Energy bounds for the spin-1 Heisenberg–Ising chain with bonds from the substitution A → AB, B → AAA

An infinite chain has spins Sₙ of length 1 (ħ = 1). A bond of type A adds 0.75 Sₙ·Sₙ₊₁ to H, and one of type B adds SᶻₙSᶻₙ₊₁. The letters are those of the infinite word that A → AB, B → AAA generates. Bound the ground-state energy per site, e.

Bounds are rounded outwards (lower ones down, upper ones up). Gaps come from the printed bounds.

The word begins ABAAAABABABABAAAABAAAABA. The letter counts transform by [[1, 3], [1, 0]], with leading eigenvalue (1 + √13)/2, so A and B have frequencies (5 − √13)/2 and (−3 + √13)/2. Counting longer words in the substituted ones gives theirs likewise. Share each term equally among the windows of three spins that hold it. H is the sum of the windows' operators, so e is at least the mean of their lowest levels.

bonds | frequency | operator | lowest level
AA | 4 − √13 | 0.375 S₁·S₂ + 0.375 S₂·S₃ | −1.125
AB | (−3 + √13)/2 | 0.375 S₁·S₂ + 0.5 Sᶻ₂Sᶻ₃ | −1.02986
BA | (−3 + √13)/2 | 0.5 Sᶻ₁Sᶻ₂ + 0.375 S₂·S₃ | −1.02986

So e ≥ −1.0674.

On four spins equal shares give −1.0762. Shares may depend on the word, if they still add up along the chain. These optimized and rounded ones do better:

bonds | frequency | operator | lowest level
AAA | (8 − 2√13)/3 | 0.2 S₁·S₂ + 0.4 S₂·S₃ + 0.15 S₃·S₄ | −1.12639
AAB | (4 − √13)/3 | 0.2 S₁·S₂ + 0.2 S₂·S₃ | −0.6
ABA | (−3 + √13)/2 | 0.4 S₁·S₂ + Sᶻ₂Sᶻ₃ + 0.35 S₃·S₄ | −1.98456
BAA | (4 − √13)/3 | 0.2 S₂·S₃ + 0.15 S₃·S₄ | −0.52800
BAB | (−17 + 5√13)/6 | 0 | 0

So e ≥ −1.0454.

On five spins equal shares give −1.0357. These optimized and rounded ones do better:

bonds | frequency | operator | lowest level
AAAA | (4 − √13)/3 | 0.1 S₁·S₂ + 0.3 S₂·S₃ + 0.25 S₃·S₄ + 0.1 S₄·S₅ | −1.0810
AAAB | (4 − √13)/3 | 0.1 S₁·S₂ + 0.25 S₂·S₃ + 0.25 S₃·S₄ + 0.15 Sᶻ₄Sᶻ₅ | −0.9927
AABA | (4 − √13)/3 | 0.15 S₁·S₂ + 0.25 S₂·S₃ + 0.35 Sᶻ₃Sᶻ₄ + 0.15 S₄·S₅ | −1.0887
ABAA | (4 − √13)/3 | 0.15 S₁·S₂ + 0.35 Sᶻ₂Sᶻ₃ + 0.25 S₃·S₄ + 0.15 S₄·S₅ | −1.0887
ABAB | (−17 + 5√13)/6 | 0.15 S₁·S₂ + 0.45 Sᶻ₂Sᶻ₃ + 0.25 S₃·S₄ + 0.05 Sᶻ₄Sᶻ₅ | −1.0248
BAAA | (4 − √13)/3 | 0.15 Sᶻ₁Sᶻ₂ + 0.25 S₂·S₃ + 0.2 S₃·S₄ + 0.1 S₄·S₅ | −0.9232
BABA | (−17 + 5√13)/6 | 0.05 Sᶻ₁Sᶻ₂ + 0.2 S₂·S₃ + 0.45 Sᶻ₃Sᶻ₄ + 0.15 S₄·S₅ | −0.9473

So e ≥ −1.0182.

From above, cut the chain into blocks in symmetrized ground states, so that cut bonds average to zero. For example, open blocks have ground energies −1.500 for A, −1.000 for B, −3.484 for AAA, −3.094 for AAB, −3.281 for ABA and −2.950 for BAB. Optimized cuts give e ≤ −0.700 for blocks of up to 2 spins, −0.815 for 4, −0.869 for 6, −0.895 for 8 and −0.916 for 10. With up to six, the main blocks are AAAA (65% of the spins) and ABABA (34%). After 8 substitutions A and B become blocks of 725 and 942 spins that tile the chain with the frequencies of A and B. On them, matrix-product states of bond dimension 16 have energies of at most −719.38 and −934.33, so the mean energy over the mean length gives e ≤ −0.992.

In the optimized lower bounds below, each window may pass to the next any operator on their common spins, which can beat the shares printed above. A gap is the distance to −0.992, as a fraction of |e| ≈ 0.992.

spins | words | equal shares | gap | optimized | gap | time
3 | 3 | −1.0674 | 7.6% | −1.045 | 5.3% | 0.3 s
4 | 5 | −1.0762 | 8.5% | −1.028 | 3.6% | 1 s
5 | 7 | −1.0357 | 4.4% | −1.004 | 1.2% | 12 s

Hence −1.004 ≤ e ≤ −0.992. The lower bound comes from the optimized windows of five spins in this table, by a separate certificate that is not printed.